Testing a 2-RDM bound against second-order perturbation theory: one C=C bond and one C–H σ bond of the molecule BC(=C)S with its S–C2–C3–H7 dihedral at 150°

The molecule C₂H₅BS (SMILES BC(=C)S, with its heavy atoms numbered from the left), turned about its C2–C3 bond so that the dihedral S–C2–C3–H7 is 150° (from 180°). Bond lengths in Å: C2–C3 1.34; C3–H8 1.08. We keep 6 electrons in 6 localized RHF/6-31G orbitals, and freeze the other 32. Filled in the mean field: 1 = σ(C2–C3), 2 = σ(C3–H8), 3 = π(C2–C3). Empty: 4 = π*(C2–C3), 5 = σ*(C3–H8), 6 = σ*(C2–C3).

H = Σ h_pq E_pq + ½ Σ (pq|rs)(E_pq E_rs − δ_qr E_ps), where E_pq = a_p†a_q + b_p†b_q, and a and b annihilate up and down electrons. Our bounds are for this finite model, defined by these rounded integrals, with h_pq = h_qp, (pq|rs) = (qp|rs) = (rs|pq) and all others zero. Repulsion integrals under 8 were replaced by their mean field. All energies are in millihartree.
h11 = −3405, h22 = −2897, h33 = −2459, h44 = −2315, h55 = −1998, h66 = −2126, h12 = −127, h15 = −34, h16 = 138, h23 = 22, h25 = −319, h26 = 86, h34 = 177, h45 = 45, h46 = 1, h56 = 48
(11|11) = 755, (11|22) = 412, (11|33) = 496, (11|44) = 516, (11|55) = 420, (11|66) = 681, (22|22) = 694, (22|33) = 352, (22|44) = 400, (22|55) = 645, (22|66) = 424, (33|33) = 430, (33|44) = 449, (33|55) = 348, (33|66) = 482, (44|44) = 495, (44|55) = 396, (44|66) = 523, (55|55) = 649, (55|66) = 431, (66|66) = 667
(12|12) = 15, (13|13) = 58, (14|14) = 25, (15|15) = 19, (16|16) = 146, (23|23) = 16, (24|24) = 26, (25|25) = 159, (26|26) = 22, (34|34) = 132, (35|35) = 10, (36|36) = 25, (45|45) = 18, (46|46) = 41, (56|56) = 22
(11|15) = −12, (11|25) = 104, (11|26) = −32, (22|12) = 22, (22|15) = 26, (22|16) = −87, (22|34) = −107, (33|16) = 12, (33|25) = 69, (33|26) = −17, (33|34) = 17, (44|25) = 88, (44|26) = −14, (55|12) = 15, (55|15) = 19, (55|16) = −91, (55|25) = −13, (55|34) = −102, (66|15) = −10, (66|16) = 8, (66|25) = 107, (66|26) = −24, (66|34) = 8
(12|15) = 15, (12|16) = −13, (12|25) = 8, (12|26) = −13, (12|34) = −10, (12|56) = −14, (13|23) = 11, (13|24) = −17, (13|45) = −11, (13|46) = 44, (14|23) = −9, (14|24) = 8, (14|36) = 25, (15|26) = −12, (15|56) = −18, (16|25) = −38, (16|26) = −10, (16|34) = 105, (16|56) = −9, (23|24) = −20, (23|35) = 11, (23|45) = −15, (23|46) = 8, (24|35) = −14, (24|45) = 19, (24|46) = −13, (25|34) = −34, (25|56) = 11, (26|34) = −12, (26|56) = 18, (34|56) = −8, (35|45) = −13, (45|46) = −9

To see why a bound on the energy E of the lowest singlet is loose, we weaken the correlation. Let F = Σ ε_p n_p, where ε is the diagonal of the Fock matrix, and replace H by F + λ(H − F). Does the bound get the energy right to second order in λ, and which conditions make it do so? The variational 2-RDM (two-electron reduced density matrix) lower bound, or bootstrap, is a semidefinite program. Its unknowns are the one- and two-body moments (expectation values), and it minimizes ⟨H⟩ under conditions that the true state meets. The moments that it finds, the minimizer, need not be those of any state. They can be taken real, and averaged over spin rotations. We start with the sum rules ⟨N⟩ = 6, ⟨E_pq N⟩ = 6⟨E_pq⟩ and ⟨S²⟩ = 0, and with ⟨O†O⟩ ≥ 0 for every O that removes two electrons (the P condition), adds two (Q) or moves one (G). At each step we try further conditions, shortlist them by their results, and from that list keep the cheapest that gains at least nine tenths as much as the best, as λ → 0 when we aim at weak coupling and otherwise at λ = 1. But if we aim at weak coupling and some get the second order right, we keep the cheapest of those.

For orbital 1, say, α1 = a1†a1, β1 = b1†b1, α1′ = 1 − α1, n1 = E11, m1 = 2 − n1, S1 is its spin, and z1, s1 and d1 project on zero, single and double occupation. A configuration lists the number of electrons in each orbital. The upper bound comes from a trial state, here the lowest singlet eigenvector, at −10847.506. Its main configurations, with their weights rounded down, are 222000 95.0%, 220200 2.7%, 121101 0.76%, 202020 0.74%, 022002 0.27%, 211110 0.15%. Numbers are computed in floating point unless they are called proved. Proved bounds are rounded outwards. Unproved energies and gains can be off by 1 in their last digit, as we round them so that they add up. Working uses the printed numbers, an expectation value given without working uses the unrounded moments, and a 0 may be a small number rounded.

The ε_p = h_pp + Σ_i [2(pp|ii) − (pi|pi)], summed over filled i, are −907, −706, −407, 232, 640 and 855. The mean-field determinant has ⟨H⟩ = −10781.
Second-order perturbation theory lowers the energy by λ² times the sum over excitations of a squared matrix element divided by the rise in F. That is 4(25² − 25·105 + 105²)/2401 ≈ 15.04 for 13→46, 132²/1278 ≈ 13.63 for 33→44, 159²/2692 ≈ 9.39 for 22→55, 146²/3524 ≈ 6.05 for 11→66, 4(14² − (−14)·(−34) + 34²)/1985 ≈ 1.77 for 23→45, 4(12² − (−12)·(−38) + 38²)/3108 ≈ 1.46 for 12→56, 26²/1876 ≈ 0.36 for 22→44, 25²/2278 ≈ 0.27 for 11→44 and 0.96 for the rest, which add up to 48.93.

At λ = 1, ½ and ¼, the lowest singlet's energy less the determinant's, divided by λ², is −66.506, −55.853 and −52.084. The gaps that P, Q and G leave, divided by λ², are 4.464, 2.802 and 2.343. Their limit as λ → 0 comes from another semidefinite program, for the first- and second-order changes in the moments, and is 2.042. It isn't zero, so P, Q and G get even the second-order energy wrong.

Step 1. We aim at weak coupling, and look at λ = ¼, with the lowest eigenvector there as the trial state. We show a few of the moments, rounded, in units of 10⁻⁶. We mostly pick ones that differ a lot from the trial state's, or that a test below depends on.
moment | meaning | trial state | minimizer
d5 | σ*(C3–H8) doubly occupied | 262 | 320
z2 | σ(C3–H8) empty | 274 | 328
m1m2 | holes in σ(C2–C3) times holes in σ(C3–H8) | 34 | 395
n4n5 | electrons in π*(C2–C3) times electrons in σ*(C3–H8) | 60 | 476
S1·S2 | spin correlation of σ(C2–C3) and σ(C3–H8) | −13 | −37
S1·S5 | spin correlation of σ(C2–C3) and σ*(C3–H8) | 7 | 57
E52² | a pair from σ(C3–H8) to σ*(C3–H8) | −32144 | −34611
Against the trial state, the minimizer changes the terms of H that move no electrons by +0.151. Among the others, it saves most on moving a pair from σ(C3–H8) to σ*(C3–H8) (−0.098), then two electrons from σ(C2–C3) and π(C2–C3) to π*(C2–C3) and σ*(C2–C3) (−0.057), then two electrons from σ(C2–C3) and σ(C3–H8) to π*(C2–C3) (−0.035).
With K = n4 + n5 + n6 electrons excited, ⟨K(K − 1)⟩/⟨K⟩ would be 1 for double excitations alone. It is 1.00 in the trial state and 1.47 in the minimizer, whose excitations come in larger bunches.

To leading order, a double excitation's probability is the square of its amplitude, the moment that moves two electrons from given filled to given empty spin orbitals. So the sum of those squares, divided by half the number of excited electrons, should be at most 1 to that order. It is 0.999 in the trial state and 1.074 in the minimizer, which gets more amplitude than it pays for in excited electrons.

To find the numbered tests, we scan thousands of simple inequalities at the minimizer, and pick a few that it breaks, favouring short ones with a large estimated gain.

(1) The spin of σ(C2–C3) can couple to σ*(C3–H8) only while that holds one electron, and S1·S5 is −¾ in a singlet and ¼ in a triplet. So S1·S5 ≤ ¼ s5.
⟨¼ s5 − S1·S5⟩ = ¼(47) − 57 ≈ −45, which is impossible. The trial state gives 15.6.

(2) The spin of σ(C3–H8) can't pair fully with σ(C2–C3), π(C2–C3) and σ*(C3–H8) at once. They have spin j ≤ 3/2, and its product with a spin ½ is at least −(j + 1)/2. So S2·(S1 + S3 + S5) ≥ −(5/4) s2.
⟨(5/4) s2 + S1·S2 + S2·S3 + S2·S5⟩ = (5/4)(38) + (−37) + (−27) + (−27) = −43.5, which is impossible. The trial state gives 36. Mixing in 43.5/79.5 ≈ 55% of the trial state would repair it, so alone it can close at most that much of the gap.

Erdahl's T1 condition is ⟨O†O + OO†⟩ ≥ 0 for any sum O of products of three annihilators. The three-body terms cancel. T2 is like T1, but for products of a creator followed by two annihilators. T2′ extends T2 by letting each of its two squares add its own single annihilators, on any of the same orbitals, to O. Three sets in braces give the orbitals for each of O's three factors. Doublet or quartet limits O to that spin. We can ask that a few orbitals have a positive reduced density matrix, with only the electron numbers and spins that the other orbitals can complete. Its higher moments are new unknowns, shared with any other condition on those orbitals.
A condition's cost is its number of Lagrange multipliers: one for an equation or inequality, and r(r + 1)/2 for each spin block with r rows, which makes 2034 for P, Q and G.
Several candidates are chosen in advance, with each factor on all the filled or all the empty orbitals. They include two blocks of T2′ that we already expect, together, to get the second order right. To search for good orbitals for another condition, we estimate the gains of many choices at the λ that we look at, solve with up to three of the most promising, and list the best at that λ. Other candidates may just take the orbitals of a numbered test. In all we solve with 19 conditions, and list 12.
condition | cost | gap/λ² at 1 | at ½ | at ¼ | as λ → 0
(2) alone | 1 | 4.451 | 2.754 | 2.310 | 2.026
(1) for every choice of orbitals | 30 | 4.334 | 2.743 | 2.300 | 2.018
density matrix of {1,2,5} | 105 | 4.157 | 2.312 | 1.837 | 1.555
quartet T1 | 210 | 4.085 | 2.515 | 2.092 | 1.825
T1 on {1,2,3}{1,2,3}{4,5,6} | 423 | 2.092 | 0.631 | 0.389 | 0.303
T2 on {1,2,3}†{4,5,6}{4,5,6} | 423 | 4.464 | 2.802 | 2.343 | 2.042
T2′ on {1,2,5,6}†{2}{1,2,5,6} | 744 | 3.623 | 1.787 | 1.358 | 1.135
T2 on {1,2,3,4,6}†{2,5}{4,5} | 750 | 3.423 | 2.006 | 1.687 | 1.510
T2′ on {1,2,3}†{4,5,6}{4,5,6} | 825 | 3.148 | 1.311 | 0.833 | 0.565
T2′ on {4,5,6}†{1,2,3}{1,2,3} | 825 | 2.726 | 1.276 | 0.861 | 0.586
T2′ on {1,2,3}†{4,5,6}{4,5,6} plus T2′ on {4,5,6}†{1,2,3}{1,2,3} | 1650 | 2.214 | 0.688 | 0.282 | 0.000
T2 on {4,5,6}†{1,2,3}{4,5,6} | 1863 | 2.460 | 1.299 | 1.027 | 0.882
The cheapest that gets the second order right, to these digits, is T2′ on {1,2,3}†{4,5,6}{4,5,6} plus T2′ on {4,5,6}†{1,2,3}{1,2,3}. We keep T2′ on {1,2,3}†{4,5,6}{4,5,6} plus T2′ on {4,5,6}†{1,2,3}{1,2,3}.

Step 2. We aim at full strength, and look at λ = 1. The unit is now 10⁻⁴.
moment | meaning | trial state | minimizer
m1m2 | holes in σ(C2–C3) times holes in σ(C3–H8) | 10 | 129
m1n5 | holes in σ(C2–C3) times electrons in σ*(C3–H8) | 11 | 109
m1n6 | holes in σ(C2–C3) times electrons in σ*(C2–C3) | 204 | 233
S1·S5 | spin correlation of σ(C2–C3) and σ*(C3–H8) | 1 | 13
E43² | a pair from π(C2–C3) to π*(C2–C3) | −3301 | −3392
Against the trial state, the minimizer changes the terms of H that move no electrons by +3.99. Among the others, it saves most on moving a pair from π(C2–C3) to π*(C2–C3) (−1.20), then two electrons from σ(C2–C3) and π(C2–C3) to π*(C2–C3) and σ*(C2–C3) (−0.74), then a pair from σ(C2–C3) to σ*(C2–C3) (−0.64).
⟨K(K − 1)⟩/⟨K⟩ is 1.42, against 1.05 in the trial state.

(3) W = S4·S5 − 3 S1·S5 vanishes unless σ*(C3–H8) has an unpaired electron. If only orbital 4 has one too, W ≥ −¾, and if only 1 has, W ≥ −¾. If both have, W is −½ in the quartet and ½ ± ½√13 in the doublets. So, rounding down, W ≥ −(11/8) s5.
⟨(11/8) s5 + S4·S5 − 3 S1·S5⟩ = (11/8)(14) + (−10) − 3(13) = −29.75, which is impossible. The trial state gives 15.6.

(4) X = α1′ + α3′ − α6 takes integer values, so X(X − 1) ≥ 0.
⟨½X(X − 1)⟩ = ⟨α6 + α1′α3′ − α1′α6 − α3′α6⟩ = 80 + 12 − 74 − 23 = −5, which is impossible. The trial state gives 2.

We solve with 13 conditions, and list 8.
condition | cost | gap/λ² at 1 | at ½ | at ¼ | as λ → 0
(4) for every choice of orbitals | 20 | 2.194 | 0.685 | 0.281 | 0.000
density matrix of {1,4,5} | 105 | 2.173 | 0.678 | 0.280 | 0.000
T1 on {1,2,3}{1,2,3}{4,5,6} | 423 | 1.549 | 0.356 | 0.125 | 0.000
T1 on {1,2,3}{4,5,6}{4,5,6} | 423 | 1.657 | 0.438 | 0.169 | 0.000
density matrix of {1,2,5,6} | 860 | 1.571 | 0.441 | 0.173 | 0.000
T2′ on {1,2,3,4,5}†{3,4}{2,3,4} | 1395 | 1.895 | 0.588 | 0.244 | 0.000
T1 on {1,2,5}{4,5,6}{1,2,3,4} | 1396 | 0.996 | 0.254 | 0.097 | 0.000
T2 on {1,2,3}†{1,2,3}{4,5,6} | 1863 | 1.663 | 0.408 | 0.141 | 0.000
We keep T1 on {1,2,5}{4,5,6}{1,2,3,4}.

Step 3. We aim at full strength, and look at λ = 1. The unit is now 10⁻⁵.
moment | meaning | trial state | minimizer
m2m3 | holes in σ(C3–H8) times holes in π(C2–C3) | 316 | 869
m3n4 | holes in π(C2–C3) times electrons in π*(C2–C3) | 12374 | 13046
n4n5 | electrons in π*(C2–C3) times electrons in σ*(C3–H8) | 300 | 881
E32² | a pair from σ(C3–H8) to π(C2–C3) | 549 | 675
E43² | a pair from π(C2–C3) to π*(C2–C3) | −33013 | −33648
Against the trial state, the minimizer changes the terms of H that move no electrons by +2.03. Among the others, it saves most on moving a pair from π(C2–C3) to π*(C2–C3) (−0.84), then a pair from σ(C2–C3) to σ*(C2–C3) (−0.40), then two electrons from σ(C2–C3) and π(C2–C3) to π*(C2–C3) and σ*(C2–C3) (−0.38).
⟨K(K − 1)⟩/⟨K⟩ is 1.22, against 1.05 in the trial state.

(5) This tests the amplitude for moving a pair from σ(C3–H8) to π(C2–C3) with the T1 operators u = a3b3a4, v = a1b3a6 and w = a2b2a4, writing (u,v) for ⟨u†v + vu†⟩.
(u,u) = ⟨α3β3α4 + α3′β3′α4′⟩ = ⟨α4 + α3′β3′ − α3′α4 − β3′α4⟩ = 3507 + 3035 − 3387 − 3136 = 19
(v,v) = ⟨α1β3α6 + α1′β3′α6′⟩ = ⟨α6 + α1′β3′ − α1′α6 − β3′α6⟩ = 778 + 337 − 688 − 299 = 128
(w,w) = ⟨α2β2α4 + α2′β2′α4′⟩ = ⟨α4 + α2′β2′ − α2′α4 − β2′α4⟩ = 3507 + 851 − 241 − 252 = 3865
(u,v) = ⟨a1†a6†a4a3⟩ = −54
(u,w) = ⟨a3†b3†b2a2⟩ = 338
(v,w) = 0
For O = 10u + 4v − w, (O,O) = 100(19) + 16(128) + 3865 + 80(−54) − 20(338) − 8(0) = −3267, which is impossible. The trial state gives 1863. So alone it can close at most 3267/5130 ≈ 64% of the gap.

We solve with 10 conditions, and list 7.
condition | cost | gap/λ² at 1 | at ½ | at ¼ | as λ → 0
(5) alone | 1 | 0.979 | 0.254 | 0.097 | 0.000
T1 on {1,2,3}{1,2,3}{4,5,6} | 423 | 0.938 | 0.222 | 0.080 | 0.000
T1 on {1,2,3}{4,5,6}{4,5,6} | 423 | 0.952 | 0.245 | 0.094 | 0.000
density matrix of {1,2,3,6} | 860 | 0.873 | 0.229 | 0.089 | 0.000
T2 on {1,2,3}†{1,2,3}{4,5,6} | 1863 | 0.916 | 0.228 | 0.082 | 0.000
T2′ on {1,2,3}†{1,2,3}{1,4,6} | 2191 | 0.886 | 0.235 | 0.092 | 0.000
doublet T1 | 2485 | 0.516 | 0.120 | 0.041 | 0.000
We keep doublet T1.

Step 4. We aim at full strength, and look at λ = 1.
moment | meaning | trial state | minimizer
d4 | π*(C2–C3) doubly occupied | 2884 | 2953
m1m2 | holes in σ(C2–C3) times holes in σ(C3–H8) | 100 | 194
m2n6 | holes in σ(C3–H8) times electrons in σ*(C2–C3) | 144 | 227
S4·S5 | spin correlation of π*(C2–C3) and σ*(C3–H8) | −129 | −142
E61E43 | electrons from σ(C2–C3) to σ*(C2–C3) and from π(C2–C3) to π*(C2–C3) | −15651 | −15959
Against the trial state, the minimizer changes the terms of H that move no electrons by +1.17. Among the others, it saves most on moving two electrons from σ(C2–C3) and π(C2–C3) to π*(C2–C3) and σ*(C2–C3) (−0.60), then a pair from π(C2–C3) to π*(C2–C3) (−0.30).

(6) This tests the spins and occupations of σ(C2–C3), π*(C2–C3) and σ*(C2–C3) with the T2 operators u = b1†a1a6, v = b4†a4a6 and w = b5†a5a6.
(u,u) = ⟨α1β1′α6 + α1′β1α6′⟩ = ⟨α1′ − α1′β1′ − α1′α6 + β1′α6⟩ = 758 − 320 − 678 + 364 = 124
(v,v) = ⟨α4β4′α6 + α4′β4α6′⟩ = ⟨β4 − α4β4 + α4α6 − β4α6⟩ = 3432 − 2953 + 108 − 352 = 235
(w,w) = ⟨α5β5′α6 + α5′β5α6′⟩ = ⟨β5 − α5β5 + α5α6 − β5α6⟩ = 927 − 805 + 24 − 47 = 99
(u,v) = ⟨−a1†b4†b1a4⟩ = 134
(u,w) = ⟨−a1†b5†b1a5⟩ = 14
(v,w) = ⟨−a4†b5†b4a5⟩ = −95
For O = u − v − w, (O,O) = 124 + 235 + 99 − 2(134) − 2(14) + 2(−95) = −28, which is impossible. The trial state gives 33.

Braces limit O to some orbitals. Three-positivity is ⟨O†O⟩ ≥ 0 for every O with terms of degree one and three, with the three-body moments as new unknowns.
We solve with 10 conditions, and list 6.
condition | cost | gap/λ² at 1 | at ½ | at ¼ | as λ → 0
T1 on {1,2,3}{1,2,3}{4,5,6} | 423 | 0.516 | 0.120 | 0.041 | 0.000
three-positivity on {1,4,5} | 1094 | 0.507 | 0.120 | 0.041 | 0.000
T2 on {1,2,3}†{1,2,3}{4,5,6} | 1863 | 0.497 | 0.120 | 0.041 | 0.000
T2 on {1,4,5,6} | 2380 | 0.500 | 0.120 | 0.041 | 0.000
T2′ on {1,2,3,6} | 2928 | 0.490 | 0.120 | 0.041 | 0.000
T2 on {1,2,3,6}†{1,2,3}{2,3,4,6} | 3906 | 0.471 | 0.120 | 0.041 | 0.000
We keep T2 on {1,2,3,6}†{1,2,3}{2,3,4,6}.

At λ = 1 the gap is now 0.471, and the error in the second-order energy has gone from 2.042 to 0.000. Leaving out each addition in turn would lose 0.151, 0.066, 0.316 and 0.045 at λ = 1. For comparison, P, Q and G would leave 0.735 with all of T1 at a cost of 2695, or 0.090 with all of T2′ at a cost of 30201.

For the conditions that we kept, the Lagrange multipliers write H as a constant plus terms with nonnegative expectation values (a sum-of-squares certificate, too long to print). Rounding them and the trial state, checking in exact arithmetic and rounding the result outwards proves −10847.977 ≤ E ≤ −10847.506.
Evaluating the certificate in the trial state shows where the remaining gap is, rounded so as to add up: 0.008 in P, 0.034 in Q, 0.227 in G, 0.054 in T2′ on {1,2,3}†{4,5,6}{4,5,6} plus T2′ on {4,5,6}†{1,2,3}{1,2,3}, 0.021 in T1 on {1,2,5}{4,5,6}{1,2,3,4}, 0.105 in doublet T1 and 0.022 in T2 on {1,2,3,6}†{1,2,3}{2,3,4,6}.